Lower bounds from smaller clusters, for ⁷Li π⁻ μ⁻ μ⁻

Four point charges move in continuous three-dimensional space, with H = Σ pᵢ²/2mᵢ + Σᵢ<ⱼ qᵢqⱼ/rᵢⱼ and ħ = 1. Particles 1 to 4 are ⁷Li, π⁻, μ⁻, μ⁻, with charges +3, −1, −1, −1 and masses 61.84, 1.321, 1, 1 in muon masses, so that energies are in muonic hartree. Only Coulomb forces act, and nothing decays. E is the bottom of the spectrum, at zero total momentum, with identical particles symmetric in space. Labels such as 12 name groups of particles. Bound E by splitting H.

Bounds are rounded outwards (lower ones down, upper ones up), with each ν in the sums over pairs rounded down. Gaps, and percentages of them, come from the printed numbers.

If H is split into pieces, E is at least the sum of their ground energies. An attraction −g/r with kinetic energy νk²/2, where the momentum k is conjugate to the separation, has the ground energy −g²/(2ν). An isolated pair has ν = 1/mᵢ + 1/mⱼ:
attracting pairs | g | ν | energy alone
12 | 3 | 1/61.84 + 1/1.321 | −5.820
13, 14 | 3 | 1/61.84 + 1 | −4.428

Drop the repulsions (23, 24, 34) and divide each particle's kinetic energy equally among its attractions. Rounded down, the pairs get ν₁₂ = 0.7623; ν₁₃ = ν₁₄ = 1.005, so E ≥ −½[9/0.7623 + 2 × 9/1.005] ≥ −14.859. Better, particle 1 gives all to 12. Then ν₁₂ = 0.7731; ν₁₃ = ν₁₄ = 1, and E ≥ −½[9/0.7731 + 2 × 9/1] ≥ −14.821.

At zero total momentum p₁ can be eliminated, and any combination Σcₙpₙ with cⱼ − cᵢ = 1 (and c₁ = 0) is conjugate to the separation of i and j. A semidefinite program picks
k₁₂ = p₂ + 0.01p₃ + 0.01p₄, ν₁₂ = 0.768
k₁₃ = 0.01p₂ + p₃ + 0.01p₄, ν₁₃ = 1.01
k₁₄ = 0.01p₂ + 0.01p₃ + p₄, ν₁₄ = 1.01
To three decimals, Σνk² is 0.768p₂² + 1.01p₃² + 1.01p₄² + 0.036p₂·p₃ + 0.036p₂·p₄ + 0.041p₃·p₄, and twice the kinetic energy is 0.773p₂² + 1.016p₃² + 1.016p₄² + 0.032p₂·p₃ + 0.032p₂·p₄ + 0.032p₃·p₄. Unrounded, the latter minus the former is positive semidefinite. So E ≥ −½[9/0.768 + 2 × 9/1.01] ≥ −14.771.

A triple can also keep part of a repulsion. Each takes a positive part of the kinetic form, which fixes its three ν (rounded here, with their shares of the isolated values; the rest of each is spent in triples that lack that pair). Its energy is at least inf (hφ)/φ for its Hamiltonian h and any φ > 0 (Barta). Here log φ is a polynomial of 255 terms in compactified distances, and Bernstein expansions verify the infimum. With optimized shares:
123 (and likewise 124): potential −1.5/r₁₂ − 1.65/r₁₃ + 1/r₂₃, with ν₁₂ = 0.3864 (50%), ν₁₃ = 0.5401 (53%), ν₂₃ = 0.8309 (47%). Its pair 12 alone would have −2.911, and the triple is above −3.6337.
134: potential −1.35/r₁₃ − 1.35/r₁₄ + 1/r₃₄, with ν₁₃ = 0.4742 (47%), ν₁₄ = 0.4742 (47%), ν₃₄ = 0.8274 (41%). Its pair 13 alone would have −1.922, and the triple is above −2.3754.
So E ≥ −2 × 3.6337 − 2.3754 ≥ −9.643.

From above, 200 correlated Gaussians give E ≤ −9.528, in ball arithmetic. Relative to that energy:
pieces | E ≥ | gap | seconds
pairs, equal shares | −14.859 | 56% | –
pairs, tuned shares | −14.821 | 56% | –
pairs, mixed momenta | −14.771 | 55% | 0.02
triples | −9.643 | 1.2% | 30
Thus −9.643 ≤ E ≤ −9.528, from the row for triples. Triples close 98% of the gap that pairs leave.

The rest is uncertified. The triples' own trial energies add up to −9.618, so up to about 22% of their gap comes from bounding them, and the rest from the splitting. With the repulsions dropped, the best triples would give about −14.7. In the Gaussian state the repulsion is 3.02 (23, 24) and 1.22 (34), or 81% of the pairs' gap of 5.243. Each triple's mean in that state exceeds its bound. The last column is the loss, relative to |E|, of the best splitting without that triple and its copies.
triple | mean | excess, over all copies | loss without it
123 (×2) | −3.5959 | 0.0756 | 35%
134 | −2.3367 | 0.0387 | 14%

The relaxations' optimal ⟨1/r⟩, beside the Gaussian state's:
pairs | coupling | pairs' optimum | triples' optimum | Gaussians
12 | −3 | 3.91 | 3.4 | 3.42
13, 14 | −3 | 2.97 | 2.2 | 2.17
23, 24 | +1 | dropped | 1.5 | 1.51
34 | +1 | dropped | 1.2 | 1.22